Handy–Bessis bounds for a superconducting island with Josephson energy −20 cos φ + 4 cos 2φ + 1.6 cos 4φ

A superconducting island has H = 4n² + V in units of its charging energy e²/2C, with V = −20 cos φ + 4 cos 2φ + 1.6 cos 4φ. The phase φ has period 2π, and n = −i d/dφ counts Cooper pairs, with no cut-off. V has local minima of −16.2 at φ ≈ ±0.616; a local maximum of −14.4 at φ = 0; a local maximum of 25.6 at φ = π. Bound the lowest level, E₀.

Bounds, including derived ones, are rounded outwards (lower ones down, upper ones up). Widths come from the printed numbers.

The lowest state has no node, so cₜ = ∫ψ cos tφ dφ are the moments of a positive measure. For a test function h, (H − E)h = R with
  R = −4h″ + (−20 cos φ + 4 cos 2φ + 1.6 cos 4φ − E)h.
At E = E₀, ∫Rψ dφ = 0. Taking h = cos tφ gives
  0.8cₜ₊₄ + 2cₜ₊₂ − 10cₜ₊₁ + [4t² − E]cₜ − 10cₜ₋₁ + 2cₜ₋₂ + 0.8cₜ₋₄ = 0
With c₀ = 1, in terms of E, c₁, c₂ and c₃,
  c₄ = 0.625E + 12.5c₁ − 2.5c₂
  c₅ = 12.5 − 7.5c₁ + 1.25Ec₁ + 12.5c₂ − 3.5c₃
  c₆ = (−40 − 25E − 300c₁ − 236c₂ + 20Ec₂ + 200c₃)/16
  c₇ = (−500 + 125E + 2744c₁ − 50Ec₁ − 800c₂ − 580c₃ + 20Ec₃)/16
  c₈ = (5168 − 1475E + 25E² − 33500c₁ + 1000Ec₁ + 12500c₂ − 200Ec₂ − 2000c₃)/32

Their Toeplitz matrix must be positive. Where that fails, some h has R > 0, which the integral above forbids at E₀. At E = −15,
  h = 70 + 50 cos φ + cos 2φ
  h″ = −50 cos φ − 4 cos 2φ
  R = 552 − 360 cos φ − 188.2 cos 2φ + 130 cos 3φ + 114 cos 4φ + 40 cos 5φ + 0.8 cos 6φ
R is positive, with minimum 29 at φ ≈ ±0.648. As h > 0 too, the local energy E + R/h exceeds E, and E₀ > −15 (Barta).
At E = −12.17,
  h = 797 + 990 cos φ + 235 cos 2φ − 16 cos 3φ − 25 cos 4φ − 10 cos 5φ − cos 6φ
  h″ = −990 cos φ − 940 cos 2φ + 144 cos 3φ + 400 cos 4φ + 250 cos 5φ + 36 cos 6φ
  R = 249.49 − 354.5 cos φ + 205.15 cos 2φ − 118.72 cos 3φ + 98.95 cos 4φ − 101.7 cos 5φ + 81.83 cos 6φ − 22.8 cos 7φ − 22 cos 8φ − 8 cos 9φ − 0.8 cos 10φ
R is positive, with minimum 5.1 at φ ≈ ±0.706. Also h > 0, so E₀ > −12.17.
At E = −10,
  h = −2.5 − 5 cos φ − cos 2φ
  h″ = 5 cos φ + 4 cos 2φ
  R = 23 − 20 cos φ + 13.2 cos 2φ − 4 cos 3φ − 6 cos 4φ − 4 cos 5φ − 0.8 cos 6φ
R is positive, with minimum 1.4 at φ = 0. Here h changes sign at φ ≈ ±1.93. Kept only where h < 0, so that hR < 0, the test function is a trial state of energy below E, so E₀ < −10.
At E = −12.1,
  h = −768 − 990 cos φ − 230 cos 2φ + 15 cos 3φ + 24 cos 4φ + 10 cos 5φ + cos 6φ
  h″ = 990 cos φ + 920 cos 2φ − 135 cos 3φ − 384 cos 4φ − 250 cos 5φ − 36 cos 6φ
  R = 166.4 − 209 cos φ + 79.8 cos 2φ + 29.5 cos 3φ − 110.4 cos 4φ + 109 cos 5φ − 79.9 cos 6φ + 22 cos 7φ + 21.2 cos 8φ + 8 cos 9φ + 0.8 cos 10φ
R is positive, with minimum 1.5 at φ ≈ ±0.323. Here h < 0, so the local energy E + R/h is below E, and E₀ < −12.1.
The table has the best bounds found as more moments are used, each with an exactly checked h. Diagonalization guides the search for E. The interval's width is relative to the first excitation energy, E₁ − E₀ ≈ 8.37.

moments up to | largest parity block | E₀ | width | seconds
harmonic 4 | 3 | [−16.3, 25.8] | 5.0 | 0.04
harmonic 6 | 4 | [−14.0, −10.3] | 0.44 | 0.04
harmonic 8 | 5 | [−12.59, −11.64] | 0.11 | 0.05
harmonic 10 | 6 | [−12.158, −12.107] | 0.0061 | 0.06
harmonic 12 | 7 | [−12.1357, −12.1292] | 7.8×10⁻⁴ | 0.07
harmonic 14 | 8 | [−12.13258, −12.13239] | 2.3×10⁻⁵ | 0.08
harmonic 16 | 9 | [−12.132489, −12.132473] | 1.9×10⁻⁶ | 0.1
harmonic 20 | 11 | [−12.13248097, −12.13248094] | 3.6×10⁻⁹ | 0.2

Let E* be the lowest level for V = −20 cos φ + 2 cos 2φ + 1.6 cos 4φ. With test functions h,
  R = −4h″ + (−20 cos φ + 2 cos 2φ + 1.6 cos 4φ − E)h
  0.8cₜ₊₄ + cₜ₊₂ − 10cₜ₊₁ + [4t² − E]cₜ − 10cₜ₋₁ + cₜ₋₂ + 0.8cₜ₋₄ = 0
  c₄ = 0.625E + 12.5c₁ − 1.25c₂
  c₅ = 12.5 − 6.25c₁ + 1.25Ec₁ + 12.5c₂ − 2.25c₃
  c₆ = (−40 − 25E − 100c₁ − 622c₂ + 40Ec₂ + 400c₃)/32
At E = −12.95,
  h = 344.6 + 456 cos φ + 134 cos 2φ + 9 cos 3φ − 8.4 cos 4φ − 4 cos 5φ − cos 6φ
  h″ = −456 cos φ − 536 cos 2φ − 81 cos 3φ + 134.4 cos 4φ + 100 cos 5φ + 36 cos 6φ
  R = 29.85 − 33.8 cos φ + 16.5 cos 2φ + 1.35 cos 3φ − 12.02 cos 4φ + 16 cos 5φ − 18.15 cos 6φ + 13.2 cos 7φ − 7.72 cos 8φ − 3.2 cos 9φ − 0.8 cos 10φ
R is positive, with minimum 1.2 at φ = 0. Also h > 0, so E* > −12.95.
At E = −12.92,
  h = −343.7 − 460 cos φ − 134 cos 2φ − 9.4 cos 3φ + 8.5 cos 4φ + 4 cos 5φ + cos 6φ
  h″ = 460 cos φ + 536 cos 2φ + 84.6 cos 3φ − 136 cos 4φ − 100 cos 5φ − 36 cos 6φ
  R = 32.196 − 42.92 cos φ + 33.42 cos 2φ − 28.848 cos 3φ + 24.9 cos 4φ − 20.72 cos 5φ + 18.22 cos 6φ − 13.52 cos 7φ + 7.8 cos 8φ + 3.2 cos 9φ + 0.8 cos 10φ
R is positive, with minimum 0.93 at φ ≈ ±0.353. Here h < 0, so the local energy E + R/h is below E, and E* < −12.92.
Moments up to harmonic 20 put E* in [−12.93417785, −12.93417782], and E* − E₀ in [−0.80169691, −0.80169685].